The ground-state spin of Fe₁₁ as a triangulated polyhedron with 11 vertices

All 11 sites are Fe³⁺ (s = 5/2). H = Σ J Sᵢ·Sⱼ over 27 bonds (model values, cm⁻¹):
J = 50 on the path 1–2–…–8, 1–3, 1–9, 1–11, 2–6, 2–11, 3–5, 4–8, 4–9, 5–8, 7–10, 7–11, 8–10, 9–10, 10–11
J = 10 on 3–6, 3–9, 6–8, 6–11, 8–9, 9–11
Without diagonalizing, which total spin from 1/2 to 55/2 has the least energy E(S)? M is the total Sᶻ.

Bounds are rounded outwards (lower ones down, upper ones up) unless marked “about”. Differences and the percentage come from the printed bounds.

Lieb–Mattis fails on the loop 1–2–3–1, with its 3 antiferromagnetic bonds. A best collinear state turns 3, 6, 8, 9, 11 down and frustrates 9 bonds, for an energy −6937.5 + 2×1312.5 = −4312.5 and |M| = 5/2.

S(A) sums the spins on the sites A, and a ⊗ b → c gives the sizes of two spins and of their sum. In a coupled state Sᵢ acts as gᵢS(A) (projection theorem), with g = 1 at first. Joining A to B adds the energy K times the product S(A)·S(B), where K = Σ J gᵢgⱼ over the bonds between them:
  Align S(1,4,10) to 15/2: g = 1/3.
  Align S(2,5,7) to 15/2: g = 1/3.
  Align S(3,8,11) to 15/2: g = 1/3.
  S(2,5,7) with S₆, 15/2 ⊗ 5/2 → 5: product (30 − 63.75 − 8.75)/2 = −21.25, K = 3×50×(1/3) = 50, energy −1062.5; g scales by (63.75 − 21.25)/30 = 17/12 and −5/12.
  S(1,4,10) with S₉, 15/2 ⊗ 5/2 → 5: product (30 − 63.75 − 8.75)/2 = −21.25, K = 3×50×(1/3) = 50, energy −1062.5; g scales by (63.75 − 21.25)/30 = 17/12 and −5/12.
  S(1,4,9,10) with S(2,5,6,7), 5 ⊗ 5 → 9: product (90 − 30 − 30)/2 = 15, K = 3×50×(17/36)×(17/36) = 7225/216, energy 36125/72; g scales by 1/2 and 1/2.
  S(1,2,4,5,6,7,9,10) with S(3,8,11), 9 ⊗ 15/2 → 3/2: product (3.75 − 90 − 63.75)/2 = −75, K = 12×50×(17/72)×(1/3) + 6×10×(−5/24)×(1/3) = 775/18, energy −19375/6.
So min E ≤ −2×1062.5 + 36125/72 − 19375/6 < −4852.4, with S = 3/2. A matrix-product state certifies E(3/2) ≤ −4937.3. Any sector with a lower bound above that is out.

Split H − (6825/23)M into solvable pieces and their symmetry images, whose minima add up to a lower bound. M′ is a piece's own M:
  (85/23) S₁·S₉ − (255/23)M′ is least at 5/2 ⊗ 5/2 → 2: (85/23)×(−23/4) − (255/23)×2 = −3995/92; likewise S₂·S₆, S₄·S₉, S₅·S₆, S₆·S₇ and S₉·S₁₀
  (105/46) S₃·S(1,2,4,5) is least at 5/2 ⊗ 10 → 15/2: (105/46)×(−55/2) = −5775/92; likewise S₈·S(4,5,7,10) and S₁₁·S(1,2,7,10)
  (10/23) S₆·S(2,5) − (45/23)M′ is least at 5/2 ⊗ 5 → 7/2: (10/23)×(−23/2) − (45/23)×(7/2) = −545/46; likewise S₆·S(2,7), S₆·S(5,7), S₉·S(1,4), S₉·S(1,10) and S₉·S(4,10)
  (25/2) S(1,2,3)² − (125/2)M′ is least at spin 3/2: (25/2)×(15/4) − (125/2)×(3/2) = −375/8; likewise S(1,2,11)², S(3,4,5)², S(4,5,8)², S(7,8,10)² and S(7,10,11)²
  (5/2) S(1,3,9)² − (15/2)M′ is least at spin 1/2: (5/2)×(3/4) − (15/2)×(1/2) = −15/8 [12 images]
  (815/46) S(1,4)·S(3,9) − (1630/23)M′ is least at 5 ⊗ 5 → 3: (815/46)×(−24) − (1630/23)×3 = −14670/23 [6 images]
Bonds in several pieces get their full J: 2×25 = 50 on 1–2; 25 + 815/46 + 5 + 105/46 = 50 on 1–3; 2×815/46 + 2×5 + 85/23 + 2×10/23 = 50 on 1–9; 2×5 = 10 on 3–6 (and bonds equivalent by symmetry). The pieces' fields total 2×1630/23 + 2×125/2 + 255/23 + 2×15/2 + 2×45/23 = 6825/23 on 1, 2, 4, 5, 7, 10; 2×1630/23 + 2×125/2 + 4×15/2 = 6825/23 on 3, 8, 11; 3×1630/23 + 3×255/23 + 6×15/2 + 3×45/23 = 6825/23 on 6, 9. Subtract the squares' s(s+1) terms, 11025/4. The sum is −6×3995/92 − 3×5775/92 − 6×545/46 − 6×375/8 − 12×15/8 − 6×14670/23 − 11025/4 = −681435/92, so at M = S, E(S) ≥ −681435/92 + (6825/23)S. That reaches −4937.3 at S ≈ 8.32, and excludes S ≥ 17/2.

A moment bound minimizes ⟨H⟩ requiring only ⟨O†O⟩ ≥ 0 for spin polynomials O of a given degree (at degree 3, scalars and vectors on connected sites), and that S² acts as S(S+1) in the moments used. Optimality adds two facts about a sector's lowest state: ⟨[H, Sᵢ·Sⱼ×Sₖ]⟩ = 0, and ⟨[O, [H, O]]⟩ ≥ 0 for O = Σ c Sᵢ·Sⱼ. Certified bounds on E(S) (costs are for S = 3/2), with a dash where one wasn't run:
S | multiplets | degree 1 (10 moments, <0.1 s) ≥ | degree 2 (181, 0.2 s) ≥ | + optimality (181, 0.3 s) ≥ | + degree 3 (1786, 9 s) ≥ | trial ≤
1/2 | 727,650 | −6054.8 | −4944.1 | −4939.7 | −4916.5 | −4913.4
3/2 | 1,394,855 | −6077.0 | −4962.6 | −4958.9 | −4940.2 | −4937.3
5/2 | 1,949,156 | −6039.9 | −4944.8 | −4941.2 | −4931.2 | −4930.4
7/2 | 2,352,680 | −5938.2 | −4841.9 | – | – | –
9/2 | 2,586,220 | −5807.5 | −4706.9 | – | – | –
11/2 | 2,650,165 | −5647.8 | −4541.1 | – | – | –
13/2 | 2,562,406 | −5459.0 | −4344.2 | – | – | –
15/2 | 2,353,890 | −5241.1 | −4116.4 | – | – | –
The spins not listed are already excluded.

Degree 1 removes none; degree 2 removes S = 7/2 to 15/2; optimality removes none; degree 3 removes S = 1/2 and 5/2. E(3/2) is enclosed to 2.9 cm⁻¹ (0.059% of 4937.3). So the ground state has S = 3/2, and not the collinear 5/2. The lowest level of another spin lies between −4931.2 + 4937.3 = 6.1 and −4930.4 + 4940.2 = 9.8 cm⁻¹ higher. In H − hM, no higher spin crosses before h = 6.1 cm⁻¹, about 6.5 T at g = 2 (0.9337 cm⁻¹ per tesla).

Uncertified mean ⟨Sᶻᵢ⟩ at M = S = 3/2 in the last relaxation (trial state in brackets): 1.37 (1.37) on {1,2,4,5,7,10}, −1.48 (−1.48) on {3,8,11}, −1.15 (−1.15) on {6,9}. Over all sites they add up to M, apart from rounding.